Inner projections for two particles in a three-dimensional trap, with dipolar repulsion

Two particles in ℝ³ have H = ½(p₁² + p₂² + r₁² + r₂²) + V in oscillator units, with V = 20/r³ at distance r. E is the lowest level with relative angular momentum 3 (as for polarized fermions) and an unexcited centre of mass.

Bounds are rounded outwards (lower ones down, upper ones up). Gaps come from the printed numbers.

Write the state as f(r) times the free r³ exp(−r²/4). On f, H = 6 + K + V, and means ⟨…⟩ have the weight r⁸ exp(−r²/2). Here Krᵏ = k rᵏ − k(k + 7) rᵏ⁻², so Kr = −8/r + r and Kr² = −18 + 2r². Its levels are 0, 2, 4, … ⟨Krᵏ⟩ = 0 and ⟨r⟩ = μ = (128/35)√(2/π) ≈ 2.917978 give ⟨r⁻¹⟩ = (1/8)μ, ⟨r²⟩ = 9, ⟨r³⟩ = 10μ, ⟨r⁴⟩ = 99, ⟨r⁵⟩ = 120μ, ⟨r⁶⟩ = 1287 and ⟨r⁷⟩ = 1680μ.

Schwarz's inequality gives V ≥ |g⟩⟨g|/⟨g²/V⟩ for any g. Choosing g = (K − ε)f makes this weaker repulsion solvable: it lifts as many of K's levels above ε as the quadratic form G = ⟨fg⟩ + ⟨g²/V⟩ has negative directions. Try f = 1, with Kf = 0 and 1/V = r³/20:
⟨r³f²⟩ = ⟨r³⟩ = 10μ.
So G ≈ 1.4590ε² − ε, negative from 0 to 0.685. Hence E − 6 ≥ 0.685.

At ε = 0.904, one level must be lifted:
f = 1 − 1.3r + 0.024r²
g = 10.4/r − 1.336 − 0.1248r + 0.026304r²
⟨fg⟩ ≈ ⟨10.4/r − 14.856 + 1.8616r + 0.15648r² − 0.0371904r³ + 0.000631296r⁴⟩ ≈ −5.24491
⟨g²/V⟩ ≈ ⟨5.408r − 1.38944r² − 0.0405472r³ + 0.0440294r⁴ − 0.00273546r⁵ − 0.000328274r⁶ + 0.000034595r⁷⟩ ≈ 5.24048.
G ≈ −0.00443 < 0, so E − 6 ≥ 0.904. Bazley's projection on 1, 2, 4, 8 and 16 of K's eigenfunctions gives 0.685, 0.862, 0.9012, 0.904627 and 0.90471595.

Building f from the first n of 1, r, r², …, with Rayleigh–Ritz in the same, encloses E − 6. Gaps are relative to V's shift of this level, about 0.905.
n | lower | upper | gap | time
2 | 0.90388 | 0.90488 | 0.11% | 6 ms
3 | 0.90460 | 0.90483 | 0.025% | 9 ms
4 | 0.90462 | 0.90478 | 0.018% | 10 ms
6 | 0.904700 | 0.904721 | 0.0023% | 20 ms
8 | 0.9047154 | 0.9047167 | 0.00014% | 30 ms
12 | 0.904716495 | 0.904716509 | 1.5×10⁻⁶% | 60 ms
So 6.904716495 ≤ E ≤ 6.904716509.